A particle in a floor plan of ten rectangles

· A B ·
C D E ·
F G H I
J · · ·

The columns are 2, 1, 3 and 4 wide, and the rows, from the top, 3, 1, 2 and 1 high. Bound the lowest eigenvalue λ of the continuum −∇² in the lettered region, with ψ = 0 on its walls. How is the kinetic energy shared between the directions?

Bounds, including the ranges in percent, are rounded outwards (lower ones down, upper ones up). Gaps and those ranges come from the printed bounds.

Enlarging the region lowers λ, so the enclosing 10×7 box gives λ ≥ π²(1/100 + 1/49) ≥ 0.3001. Rounding it into a disc of the same area 40 also lowers it (Faber–Krahn), so λ ≥ 2.4048²π/40 ≥ 0.4542. Along a wall-to-wall chord of length ℓ, the kinetic energy is at least π²/ℓ² per unit probability. Summed over the axis-parallel chords through a point, 1/ℓ² is 1/100 + 1/36 = 17/450 in G and H; 1/36 + 1/36 = 1/18 in D and E; 1/100 + 1/16 = 29/400 in F; 1/36 + 1/16 = 13/144 in A, B and C; 1/100 + 1/4 = 13/50 in I; 1/16 + 1/4 = 5/16 in J. So λ ≥ 17π²/450 ≥ 0.3728.

The inscribed 4×6 rectangle ABDEGH gives λ ≤ 13π²/144 ≤ 0.8911. A better trial state mixes the normalized ground states of two rectangles, each extended by zero: u₁ on ABDEGH (4×6, level 0.8911) and u₂ on CDEFGH (6×3, level 1.371). Where they overlap, (∫uᵢuⱼ, ∫∇uᵢ·∇uⱼ) is (0.486, 0.267) for u₁u₂. These are rounded to the safe side, and ψ = 10u₁ + 3u₂ has ∫ψ² ≥ 138.16 and ∫|∇ψ|² ≤ 117.469, so λ ≤ 0.8503.

Hersch's method gives each shared edge its own number p, and adds p∫ψ² over that edge to the energy on one side and −p∫ψ² on the other, which changes nothing in total. Each rectangle then separates into intervals with these Robin coefficients at their ends (∞ at walls), and λ is at least the lowest rectangle's level. The table gives each interval's two coefficients and its ground state, with rounded constants and coordinates measured within the rectangle, and adds up the exact levels, each rounded down.

rectangle | x ends: ground state | y ends: ground state | level ≥
A | (∞, −0.64): sin(1.00x) | (−0.55, ∞): sinh(0.497(3−y)) | 1.005 − 0.247 = 0.758
B | (0.64, ∞): sin(0.757(3−x)) | (−0.15, ∞): sin(0.405(3−y)) | 0.573 + 0.164 = 0.737
C | (∞, −1.12): sinh(1.09x) | (−0.25, ∞): sin(1.39(1−y)) | −1.193 + 1.941 = 0.748
D | (1.12, −0.37): sin(0.517x + 0.43) | (0.01, 0.55): cos(0.689y − 0.015) | 0.267 + 0.474 = 0.741
E | (0.37, ∞): sin(0.688(3−x)) | (0.12, 0.15): cos(0.514y − 0.23) | 0.473 + 0.263 = 0.736
F | (∞, −0.35): sin(0.460x) | (1.51, 0.25): sin(0.727y + 0.45) | 0.211 + 0.528 = 0.739
G | (0.35, −0.15): cos(0.372x − 0.76) | (∞, −0.01): sin(0.779y) | 0.138 + 0.606 = 0.744
H | (0.15, 1.31): sin(0.499(3−x) + 0.36) | (∞, −0.12): sin(0.701y) | 0.249 + 0.490 = 0.739
I | (−1.31, ∞): sinh(1.31(4−x)) | (∞, ∞): sin(πy/2) | −1.716 + 2.467 = 0.751
J | (∞, ∞): sin(πx/2) | (∞, −1.51): sinh(1.30y) | 2.467 − 1.696 = 0.771

Hence λ ≥ 0.736, set by E. Subdividing tightens this. Each row below uses the optimal p on its grid for the lower bound, and Rayleigh–Ritz with piecewise biquadratic functions for the upper one. Graded parts grow as 1:3:5:… from both ends.

parts per side | numbers p | functions | lower | upper | gap/upper | time
1 | 12 | 25 | 0.740 | 0.788 | 6.1% | 5 ms
2 equal | 64 | 129 | 0.754 | 0.779 | 3.2% | 10 ms
4 equal | 288 | 577 | 0.764 | 0.776 | 1.5% | 20 ms
8 equal | 1216 | 2433 | 0.7700 | 0.7748 | 0.62% | 80 ms
8 graded | 1216 | 2433 | 0.7720 | 0.7744 | 0.31% | 80 ms
16 graded | 4992 | 9985 | 0.77363 | 0.77429 | 0.085% | 0.4 s

The certificate's 0.736 closes 88% of the gap between Faber–Krahn's 0.4542 and the upper bound 0.77429.

Let T be the ground state's kinetic energy along the x axis. Multiplying that term by t is the same as dividing lengths along the axis by √t, and the new level is at most 0.77429 + (t − 1)T.

t | lower | upper | hence
0.25 | 0.41475 | 0.41499 | T ≤ 0.480
0.64 | 0.61076 | 0.61144 | T ≤ 0.455
0.81 | 0.68950 | 0.69039 | T ≤ 0.447
1.21 | 0.8606 | 0.8621 | T ≥ 0.411
1.44 | 0.9507 | 0.9525 | T ≥ 0.400
4 | 1.6829 | 1.6868 | T ≥ 0.302

With 0.77363 ≤ λ ≤ 0.77429, T is 53% to 58% of λ along x (the best trial state has 55.5%).